Ground-state phase diagram of the 3-state Potts model on the bcc lattice

The infinite bcc lattice consists of the integer points (x, y, z) with all three coordinates even or all odd, with metric R² = x² + y² + z². Each site has one of 3 colours s, and H = Σ J δ(sᵢ, sⱼ), counting each pair once, with couplings labelled by symmetry class.

class | R² | example | pairs per site
1 | 3 | (0,0,0) to (1,1,1) | 4
3 | 8 | (0,0,0) to (2,2,0) | 6

Bound the ground-state energy per site, E₀, for all real J₁ and J₃.

With spatial averages P = ⟨δ(sᵢ, sⱼ)⟩, the energy per site is E = 4J₁P₁ + 6J₃P₃. An inequality that holds in every state of a small cluster can be averaged over all the cluster's symmetry images. That makes it a linear constraint on these moments in any configuration, periodic or not. Below, a, b, c, … are the values on a cluster's sites, in order, and brackets give the classes of their pairs.

On the triangle a (0,0,0), b (2,2,0), c (1,1,1) [ac, bc in class 1; ab in 3], weights 1, 1, −1 give ⟨Σ N²⟩ = 3 − 4P₁ + 2P₃ ≥ 1, or L₁ = 1 − 2P₁ + P₃ ≥ 0. Here N is the total weight of the sites of one colour, and 3 integers with a given sum have the least Σ N² when as equal as possible.
On the regular tetrahedron a (0,0,0), b (2,2,0), c (2,0,2), d (0,2,2) [all pairs in class 3], unit weights give ⟨Σ N²⟩ = 4 + 12P₃ ≥ 4+1+1, or L₂ = −1 + 6P₃ ≥ 0.
On the centred tetrahedron a (0,0,0), b (2,2,0), c (1,1,1), d (2,0,2), e (0,2,2) [ac, bc, cd, ce in 1; ab, ad, ae, bd, be, de in 3], unit weights give ⟨Σ N²⟩ = 5 + 8P₁ + 12P₃ ≥ 4+4+1, or L₃ = −1 + 2P₁ + 3P₃ ≥ 0.
On the sites of L₃, weights 1, 1, −2, 1, 1 give ⟨Σ N²⟩ = 8 − 16P₁ + 12P₃ ≥ 1+1, or L₄ = 3 − 8P₁ + 6P₃ ≥ 0.

These, with the obvious P₁ ≥ 0 and 1 − P₃ ≥ 0, enclose a polygon with 6 vertices. As E is linear, its least value at a vertex bounds E₀ from below.

vertex | k with Lₖ = 0 | P₁ | P₃ | E
I | 1 | 1 | 1 | 4J₁ + 6J₃
II | – | 0 | 1 | 6J₃
III | 2, 4 | 1/2 | 1/6 | 2J₁ + J₃
IV | 3 | 0 | 1/3 | 2J₃
V | 1, 4 | 3/4 | 1/2 | 3J₁ + 3J₃
VI | 2, 3 | 1/4 | 1/6 | J₁ + J₃

Periodic structures realize these:
I: colour 1 everywhere.
II: colour 1 where x ≡ 0 mod 2; otherwise colour 2 (2-site cell).
III: colour 1 where x − z ≡ 0 mod 3; colour 2 for 2; otherwise colour 3 (3-site cell).
IV: colour 1 where z ≡ 0 mod 3; colour 2 for 1; otherwise colour 3 (3-site cell).
V: colour 1 where x − z ≡ 0, 2 mod 8; otherwise colour 2 (4-site cell).
VI: colour 1 where 2x + z ≡ 0, 1 mod 6; colour 2 for 4, 5; otherwise colour 3 (6-site cell).

As all 6 are realized, the bound is always exact. A realized vertex is a ground state wherever no adjacent vertex (in brackets) is lower:
I: J₁ ≤ 0 (II), J₁ + 3J₃ ≤ 0 (V).
II: J₁ ≥ 0 (I), J₃ ≤ 0 (IV).
III: J₁ + 2J₃ ≥ 0 (V), J₁ ≤ 0 (VI).
IV: J₃ ≥ 0 (II), J₁ ≥ J₃ (VI).
V: J₁ + 3J₃ ≥ 0 (I), J₁ + 2J₃ ≤ 0 (III).
VI: J₁ ≥ 0 (III), J₃ ≥ J₁ (IV).

The last table starts from the box in which each moment has its own range, and admits the Lₖ by cluster size. It counts the region's vertices and those that a structure realizes. The searches whose results were kept took 0.6 s.

inequalities | vertices | realized | relative area
none | 4 | 2 | 1.60
up to 3 sites | 4 | 2 | 1.20
up to 4 sites | 4 | 2 | 1.06
up to 5 sites | 6 | 6 | 1.00